Flux 0 or π in the extended Hubbard model on a chain with triangles, four-rings and three sites per cell

Spin-½ electrons move on an infinite one-dimensional lattice with sites A, B and C in each cell. Each cell's bonds, with the far end's cell offset in brackets, are of five types:
  α: A–B
  β: B–C
  γ: A–B(1)
  δ: B–B(1)
  ζ: C–A(1)
Coordination numbers are 3 for A, 5 for B, and 2 for C.

  H = Σ_bonds [−t T_ij + V n_i n_j] + Σ_sites U d_i,

with T_ij = Σ_σ (c†_iσ c_jσ + h.c.), n_i = n_i↑ + n_i↓ and d_i = n_i↑ n_i↓. Here t = 1, V = 1.5 and U = 5. In a second model t has the opposite sign on A–B, in every cell. Which has the lower ground-state energy per site e, at n = 1/3, 2/3, 1, 4/3 and 5/3 electrons per site?

Bounds are rounded outwards (lower ones down, upper ones up). Gaps come from the printed numbers.

Only the product of signs around a ring matters. The mean diagonal element of the k-th power of the matrix −t_ij sums closed walks of k steps. For k = 2 to 5 it is 10/3, −2, 74/3 and −40 in the first model, and 10/3, 2, 58/3 and 80/3 in the second, so rings of three sites tell them apart.

Lower bounds come from Anderson's argument. In a symmetry-averaged state equivalent terms have equal means, so one cell of H − μ Σ n_i has the same mean as any cluster operator h with the same total coefficient for each type of term. That mean is at least the lowest level of h over all particle numbers, or the sum of these if several clusters share h. In the second model the symmetries may change signs of c, so within a type a hopping on a reversed bond counts with a minus sign. The coefficients are optimized on the sites C0 A1 B1 B2 (I) and B0 C0 A1 B1 (II), and then on A0 B0 C0 A1 B1 C1 B2, there with T_ij and S_i·S_j allowed on further pairs (S_i the spin at i), in 2 s a point. Sites are named by position, so B1 is site B of cell 1. Upper bounds are from matrix-product states of bond dimension up to 56. The gap between the two is given relative to the energy that the upper bound gains over uncorrelated sites, filled at random so as to minimize just the on-site terms.

For the first model at n = 1, with sites numbered from 1 as listed, the coefficients on four sites, at μ = 7.06, round to
  h on I = −0.42 T_23 − T_24 − 0.02 T_34 − 0.24 T_12 + 4.82 d_2 + 1.54 d_3 + 1.62 d_4 + 0.29 d_1 + 1.94 n_2 n_3 + 1.5 n_2 n_4 + 1.27 n_3 n_4 + 1.01 n_1 n_2 − 6.42 n_2 − 3.34 n_3 − 2.6 n_4 − 1.32 n_1.
  h on II = −0.58 T_34 − T_12 − 0.98 T_14 − 0.76 T_23 + 0.18 d_3 + 1.95 d_1 − 0.11 d_4 + 4.71 d_2 − 0.44 n_3 n_4 + 1.5 n_1 n_2 + 0.23 n_1 n_4 + 0.49 n_2 n_3 − 0.64 n_3 − 1.93 n_1 + 0.81 n_4 − 5.74 n_2.
With 0, 1, 2, … electrons the lowest levels are about 0.00, −6.73, −9.584, −9.577, −9.574, −9.53, −8.16, −3.89, 3.79 on I; 0.00, −6.10, −8.667, −8.673, −8.674, −8.661, −8.46, −5.61, −1.15 on II. The proved minima give e ≥ [−9.5845 − 8.6744 + 7.06 × 3]/3 ≥ 0.973. A separate certificate, not shown, has less rounded coefficients, and its own minima over all particle numbers give 0.977.

For the second, the coefficients on four sites, at μ = 6.28, round to
  h on I = 1.03 T_23 − T_24 − 0.94 T_34 − 0.32 T_12 + 5.06 d_2 + 1.05 d_3 + 0.97 d_4 + 0.75 d_1 + 1.66 n_2 n_3 + 1.5 n_2 n_4 + 0.62 n_3 n_4 + 1.09 n_1 n_2 − 5.83 n_2 − 1.53 n_3 − 1.43 n_4 − 1.73 n_1.
  h on II = −0.03 T_34 − T_12 − 0.06 T_14 − 0.68 T_23 − 0.06 d_3 + 2.71 d_1 + 0.27 d_4 + 4.25 d_2 − 0.16 n_3 n_4 + 1.5 n_1 n_2 + 0.88 n_1 n_4 + 0.41 n_2 n_3 − 0.45 n_3 − 2.78 n_1 − 0.54 n_4 − 4.55 n_2.
The levels are about 0.00, −6.22, −8.215, −8.220, −8.219, −8.204, −7.11, −2.07, 6.27 on I; 0.00, −5.08, −7.402, −7.444, −7.443, −7.440, −7.34, −4.24, 1.05 on II. The proved minima give e ≥ [−8.2199 − 7.4437 + 6.28 × 3]/3 ≥ 1.058. A separate certificate with less rounded coefficients gives 1.059.

The table's other lower bounds, including all those on 7 sites, come from separate certificates that are not shown. Unless stated otherwise, what follows uses the better lower bound in each row.
n | model | lower bound, 4 sites | lower bound, 7 sites | upper bound | uncorrelated sites | gap
1/3 | first | −0.974 | −0.817 | −0.688 | 0.278 | 13%
1/3 | second | −0.654 | −0.575 | −0.504 | 0.278 | 9.1%
2/3 | first | −0.692 | −0.365 | −0.264 | 1.111 | 7.3%
2/3 | second | −0.422 | −0.235 | −0.120 | 1.111 | 9.3%
1 | first | 0.977 | 1.310 | 1.468 | 2.500 | 15%
1 | second | 1.059 | 1.343 | 1.476 | 2.500 | 13%
4/3 | first | 3.971 | 4.152 | 4.231 | 6.111 | 4.2%
4/3 | second | 3.875 | 4.148 | 4.238 | 6.111 | 4.8%
5/3 | first | 8.265 | 8.455 | 8.506 | 10.278 | 2.9%
5/3 | second | 8.087 | 8.327 | 8.401 | 10.278 | 3.9%

The second energy minus the first lies, at
  n = 1/3: between −0.575 + 0.688 = 0.113 and −0.504 + 0.817 = 0.313, so the first model is lower.
  n = 2/3: between −0.235 + 0.264 = 0.029 and −0.120 + 0.365 = 0.245, so the first model is lower.
  n = 1: between 1.343 − 1.468 = −0.125 and 1.476 − 1.310 = 0.166, so these bounds do not decide. The trial energies differ by 0.008.
  n = 4/3: between 4.148 − 4.231 = −0.083 and 4.238 − 4.152 = 0.086, so these bounds do not decide. The trial energies differ by 0.007.
  n = 5/3: between 8.327 − 8.506 = −0.179 and 8.401 − 8.455 = −0.054, so the second model is lower.
The 4-site bounds already decide n = 1/3. By continuity the two energies cross between n = 2/3 and 5/3.